Is the CCSD density matrix that of any state? H₂PCHNH with C–P at 3.7 Å, (8e, 7o)

The model geometry is C1, with these bond lengths in Å: C–N 1.27; C–P 1.85; N–H1 1.02; C–H2 1.10; P–H3 1.42; P–H4 1.42. Angles: N–C–P 129°, H2–C–P 113°, H3–P–C 96°, H4–P–C 96°, H1–N–C 112°. Dihedrals: N–C–P–H3 31°, H4–P–C–N 126°, H1–N–C–P −5°, H2–C–P–H3 −154°. From there C–P is set to 3.7 Å, the pieces moving rigidly. H is the Coulomb Hamiltonian of 8 electrons in the 7 natural orbitals of a singlet CASSCF/def2-SVP solution, with 12 inner orbitals kept full. This finite model is defined by its integrals in double precision, and its lower bounds say nothing about the continuum.

Orbitals (main atomic weights):
1: σ(P–H3); H3 1s 48%, P 3p 47%
2: mixed; N 2p 62%, N 2s 13%
3: π(C–N); N 2p 59%, C 2p 41%
4: σ(C–P); P 3p 50%, C 2p 30%
5: σ*(C–P); P 3p 50%, C 2p 29%
6: π*(C–N); C 2p 59%, N 2p 41%
7: σ*(P–H3); H3 1s 48%, P 3p 42%

The determinant Φ with occupations |2222000⟩ lies at −434.9677 hartree. E is H's lowest singlet eigenvalue, in millihartree (mEh) from there, and −E will be called the correlation energy. Which positivity conditions do the CCSD moments break, and does that take the CCSD energy below E?

Energy bounds are rounded outwards (lower ones down, upper ones up), and the Hartree–Fock, MP2, CCSD and CCSD(T) energies towards E. The bounds' gaps, and the percentages that follow, come from the printed numbers.

⟨H⟩ is linear in the one- and two-electron density matrices (the moments), so its minimum under conditions that every state obeys is a lower bound, here certified in interval arithmetic. The minimizing moments are called the optimum. With annihilators a, occupations n = a†a and their total N, ⟨B†B⟩ ≥ 0 for any linear combination B of monomials aa (D), a†a† (Q) or a†a (G). For aaa (T1) or a†aa (T2), the three-electron terms cancel in ⟨B†B + BB†⟩ ≥ 0. The moments are spin-invariant, and obey the sum rules ⟨X(N − 8)⟩ = ⟨XS_z⟩ = 0 for X = 1 or a†a.

Full CI (490 singlet functions) gives a state Ψ with the leading weights |2222000⟩ 0.616, |2220200⟩ 0.311, |2202020⟩ 0.021, |2112110⟩ 0.013, |2200220⟩ 0.011, |0222002⟩ 0.0068. Ψ proves E ≤ −176.415 and is numerically exact, so a lower bound's gap to that is its own slack. MP2, CCSD (iterated from the CISD amplitudes) and CCSD(T) are floating-point values for the same H, on the restricted Hartree–Fock solution that Φ relaxes to. Its HOMO–LUMO gap is 0.21 hartree. In mEh from Φ, it lies at −0.532, MP2 at −106.481, CCSD at −168.794 and CCSD(T) at −177.207.

The CCSD moments are symmetrized matrix elements between its left (Λ) and right states. They obey the sum rules and give its energy, but since the two states differ, squares need not be positive. Like the optima, they are uncertified. In this selection, n with no arrow counts both spins, and S is an orbital's spin.
rounded mean of | Ψ | CCSD | DQG+T1+T2 | DQG
n₁ | 1.977 | 1.977 | 1.977 | 1.975
n₂ | 1.975 | 1.989 | 1.974 | 1.966
n₃ | 1.907 | 1.913 | 1.906 | 1.899
n₄ | 1.334 | 1.368 | 1.336 | 1.346
n₅ | 0.687 | 0.640 | 0.687 | 0.678
n₆ | 0.097 | 0.090 | 0.098 | 0.110
n₇ | 0.023 | 0.023 | 0.023 | 0.025
a†₅↑a†₅↓a₄↓a₄↑ | −0.458 | −0.457 | −0.456 | −0.458
a†₆↑a†₆↓a₃↓a₃↑ | −0.175 | −0.185 | −0.175 | −0.184
a†₇↑a†₇↓a₁↓a₁↑ | −0.104 | −0.104 | −0.104 | −0.106
S₃·S₆ | −0.011 | −0.002 | −0.010 | −0.012
S₂·S₅ | −0.009 | −0.004 | −0.009 | −0.009

An eigenvalue is the least value of a condition's mean square over B with coefficients of norm 1. For the CCSD moments:
condition | eigenvalue | its operator B
D | −0.00032 | 0.94 a₆↓a₆↑ − 0.21 a₅↓a₅↑ + 0.18 a₃↓a₃↑ − 0.14 a₄↓a₄↑ + …
Q | −0.0016 | 0.67 a†₃↑a†₄↓ − 0.67 a†₃↓a†₄↑ − 0.16 a†₂↑a†₆↓ + 0.16 a†₂↓a†₆↑ − 0.15 a†₂↑a†₃↓ + …
G | −0.0029 | 0.52 a†₃↑a₆↑ + 0.52 a†₃↓a₆↓ + 0.46 a†₂↑a₅↑ + 0.46 a†₂↓a₅↓ + …
T1 | −0.0030 | 0.68 a₆↑a₅↓a₂↑ + 0.42 a₅↓a₅↑a₃↑ − 0.35 a₆↑a₅↑a₂↓ − 0.33 a₆↓a₅↑a₂↑ + 0.29 a₄↓a₄↑a₃↑ + …
T2 | −0.0095 | 0.58 a†₄↓a₅↓a₅↑ − 0.43 n₅↓a₄↑ − 0.42 n₅↑a₄↑ + 0.40 n₄↓a₄↑ − 0.17 n₆↓a₄↑ + …

CCSD violates D, for example on orbitals 2 [mixed], 3 [π(C–N)] and 6 [π*(C–N)]. Take B₁ = a₂↓a₂↑, B₂ = a₃↓a₃↑ and B₃ = a₆↓a₆↑.
rounded mean of | Ψ | CCSD
B₁†B₁ = n₂↑n₂↓ | 0.97690 | 0.99040
B₂†B₂ = n₃↑n₃↓ | 0.94114 | 0.94838
B₃†B₃ = n₆↑n₆↓ | 0.03600 | 0.03735
B₁†B₂ = a†₂↑a†₂↓a₃↓a₃↑ | 0.00723 | 0.00732
B₁†B₃ = a†₂↑a†₂↓a₆↓a₆↑ | −0.03854 | −0.03725
B₂†B₃ = a†₃↑a†₃↓a₆↓a₆↑ | −0.17463 | −0.18513
For B = B₁ + 5B₂ + 26B₃, the last column gives ⟨B†B⟩ = 0.99040 + 25×0.94838 + 676×0.03735 + 10×0.00732 − 52×0.03725 − 260×0.18513 = −0.04910, against 1.50582 in Ψ.

CCSD violates Q, for example on orbitals 3 [π(C–N)], 4 [σ(C–P)], 5 [σ*(C–P)] and 6 [π*(C–N)]. Take B₁ = a†₅↑a†₆↓, B₂ = a†₅↓a†₆↑ and B₃ = a†₃↑a†₄↓.
rounded mean of | Ψ | CCSD
B₁†B₁ = (1−n₅↑)(1−n₆↓) = 1 − n₅↑ − n₆↓ + n₅↑n₆↓ | 0.6307 | 0.6412
B₂†B₂ = (1−n₅↓)(1−n₆↑) = 1 − n₅↓ − n₆↑ + n₅↓n₆↑ | 0.6307 | 0.6412
B₃†B₃ = (1−n₃↑)(1−n₄↓) = 1 − n₃↑ − n₄↓ + n₃↑n₄↓ | 0.0147 | 0.0034
B₁†B₂ = a₆↓a₅↑a†₅↓a†₆↑ = a†₅↓a†₆↑a₆↓a₅↑ | −0.0050 | −0.0053
B₁†B₃ = a₆↓a₅↑a†₃↑a†₄↓ = a†₃↑a†₄↓a₆↓a₅↑ | −0.0382 | −0.0458
B₂†B₃ = a₆↑a₅↓a†₃↑a†₄↓ = a†₃↑a†₄↓a₆↑a₅↓ | 0.0222 | 0.0253
For B = 2B₁ − B₂ + 22B₃, the last column gives ⟨B†B⟩ = 4×0.6412 + 0.6412 + 484×0.0034 + 4×0.0053 − 88×0.0458 − 44×0.0253 = −0.2708, against 5.9499 in Ψ.

CCSD violates G, for example on orbitals 3 [π(C–N)], 4 [σ(C–P)], 5 [σ*(C–P)] and 6 [π*(C–N)]. Take B₁ = a†₅↑a₃↑, B₂ = a†₅↓a₃↓ and B₃ = a†₄↑a₆↑.
rounded mean of | Ψ | CCSD
B₁†B₁ = n₃↑(1−n₅↑) = n₃↑ − n₃↑n₅↑ | 0.6294 | 0.6407
B₂†B₂ = n₃↓(1−n₅↓) = n₃↓ − n₃↓n₅↓ | 0.6294 | 0.6407
B₃†B₃ = (1−n₄↑)n₆↑ = n₆↑ − n₄↑n₆↑ | 0.0166 | 0.0032
B₁†B₂ = a†₃↑a₅↑a†₅↓a₃↓ = −a†₃↑a†₅↓a₅↑a₃↓ | −0.0003 | 0.0011
B₁†B₃ = a†₃↑a₅↑a†₄↑a₆↑ = a†₃↑a†₄↑a₆↑a₅↑ | −0.0160 | −0.0206
B₂†B₃ = a†₃↓a₅↓a†₄↑a₆↑ = a†₃↓a†₄↑a₆↑a₅↓ | −0.0382 | −0.0458
For B = B₁ + 2B₂ + 23B₃, the last column gives ⟨B†B⟩ = 0.6407 + 4×0.6407 + 529×0.0032 + 4×0.0011 − 46×0.0206 − 92×0.0458 = −0.2605, against 7.6768 in Ψ.

CCSD violates T1, for example on orbitals 2 [mixed], 3 [π(C–N)], 5 [σ*(C–P)] and 6 [π*(C–N)]. Take B₁ = a₃↓a₃↑a₂↑, B₂ = a₆↓a₆↑a₂↑ and B₃ = a₆↓a₅↑a₃↑ (braces are anticommutators).
rounded mean of | Ψ | CCSD
{B₁†, B₁} = n₂↑n₃↑n₃↓ + (1−n₂↑)(1−n₃↑)(1−n₃↓) = 1 − n₂↑ − n₃↑ − n₃↓ + n₂↑n₃↑ + n₂↑n₃↓ + n₃↑n₃↓ | 0.9397 | 0.9464
{B₂†, B₂} = n₂↑n₆↑n₆↓ + (1−n₂↑)(1−n₆↑)(1−n₆↓) | 0.0338 | 0.0363
{B₃†, B₃} = n₃↑n₅↑n₆↓ + (1−n₃↑)(1−n₅↑)(1−n₆↓) | 0.0131 | 0.0068
{B₁†, B₂} = [n₂↑ + (1−n₂↑)]a†₃↑a†₃↓a₆↓a₆↑ = a†₃↑a†₃↓a₆↓a₆↑ | −0.1746 | −0.1851
{B₁†, B₃} = −[n₃↑ + (1−n₃↑)]a†₂↑a†₃↓a₆↓a₅↑ = −a†₂↑a†₃↓a₆↓a₅↑ | −0.0503 | −0.0398
{B₂†, B₃} = [n₆↓ + (1−n₆↓)]a†₂↑a†₆↑a₅↑a₃↑ = a†₂↑a†₆↑a₅↑a₃↑ | 0.0102 | 0.0107
For B = B₁ + 5B₂ − 2B₃, the last column gives ⟨B†B + BB†⟩ = 0.9464 + 25×0.0363 + 4×0.0068 − 10×0.1851 + 4×0.0398 − 20×0.0107 = −0.0247, against 0.0883 in Ψ.

CCSD violates T2, for example on orbitals 2 [mixed], 3 [π(C–N)], 4 [σ(C–P)], 5 [σ*(C–P)] and 6 [π*(C–N)]. Take B₁ = a†₅↓a₄↑a₃↑, B₂ = a†₄↓a₅↑a₃↑ and B₃ = a†₄↓a₆↑a₂↑, with {B₁†, B₃} = 0.
rounded mean of | Ψ | CCSD
{B₁†, B₁} = n₃↑n₄↑(1−n₅↓) + (1−n₃↑)(1−n₄↑)n₅↓ = n₅↓ + n₃↑n₄↑ − n₃↑n₅↓ − n₄↑n₅↓ | 0.6416 | 0.6378
{B₂†, B₂} = n₃↑(1−n₄↓)n₅↑ + (1−n₃↑)n₄↓(1−n₅↑) | 0.3436 | 0.3495
{B₃†, B₃} = n₂↑(1−n₄↓)n₆↑ + (1−n₂↑)n₄↓(1−n₆↑) | 0.0160 | 0.0034
{B₁†, B₂} = −[n₃↑ + (1−n₃↑)]a†₄↑a†₄↓a₅↓a₅↑ = −a†₄↑a†₄↓a₅↓a₅↑ | 0.4584 | 0.4566
{B₂†, B₃} = [(1−n₄↓) + n₄↓]a†₃↑a†₅↑a₆↑a₂↑ = a†₃↑a†₅↑a₆↑a₂↑ | 0.0102 | 0.0107
For B = 2B₁ − 3B₂ + 6B₃, the last column gives ⟨B†B + BB†⟩ = 4×0.6378 + 9×0.3495 + 36×0.0034 − 12×0.4566 − 36×0.0107 = −0.0453, against 0.3668 in Ψ.

The lower bounds L are:
conditions | L | gap over −E | seconds
DQ | −945.431 | 436% | 0.3
DQG | −182.933 | 3.7% | 0.4
DQG+T1 | −178.252 | 1.0% | 0.8
DQG+T1+T2 | −176.770 | 0.20% | 6.6
Each comes with an identity ⟨H⟩ − L = a sum of squares, which holds for any moments that obey the sum rules. Split by condition, the certificates found give, in mEh:
certificate | moments | D | Q | G | T1 | T2 | rounding | ⟨H⟩ − L
DQ | Ψ | 27.497 | 741.518 | – | – | – | 0.001 | 769.016
DQ | CCSD | 25.895 | 750.741 | – | – | – | 0.001 | 776.637
DQG | Ψ | 0.257 | 1.482 | 4.778 | – | – | 0.001 | 6.518
DQG | CCSD | 0.115 | 3.607 | 10.417 | – | – | 0.000 | 14.139
DQG+T1 | Ψ | 0.002 | 0.261 | 1.108 | 0.466 | – | 0.000 | 1.837
DQG+T1 | CCSD | −0.011 | 2.058 | 5.633 | 1.777 | – | 0.001 | 9.458
DQG+T1+T2 | Ψ | 0.000 | 0.010 | 0.047 | 0.007 | 0.289 | 0.002 | 0.355
DQG+T1+T2 | CCSD | −0.003 | 0.228 | 0.252 | 0.217 | 7.281 | 0.001 | 7.976

CCSD is at least 7.621 mEh above E (about 4.3% of −E), although no state has its moments. Only DQG+T1+T2 shows that CCSD(T) is below E, and puts it at least 0.437 mEh below (about 0.25% of −E). MP2 is at least 69.934 mEh above E (about 40% of −E).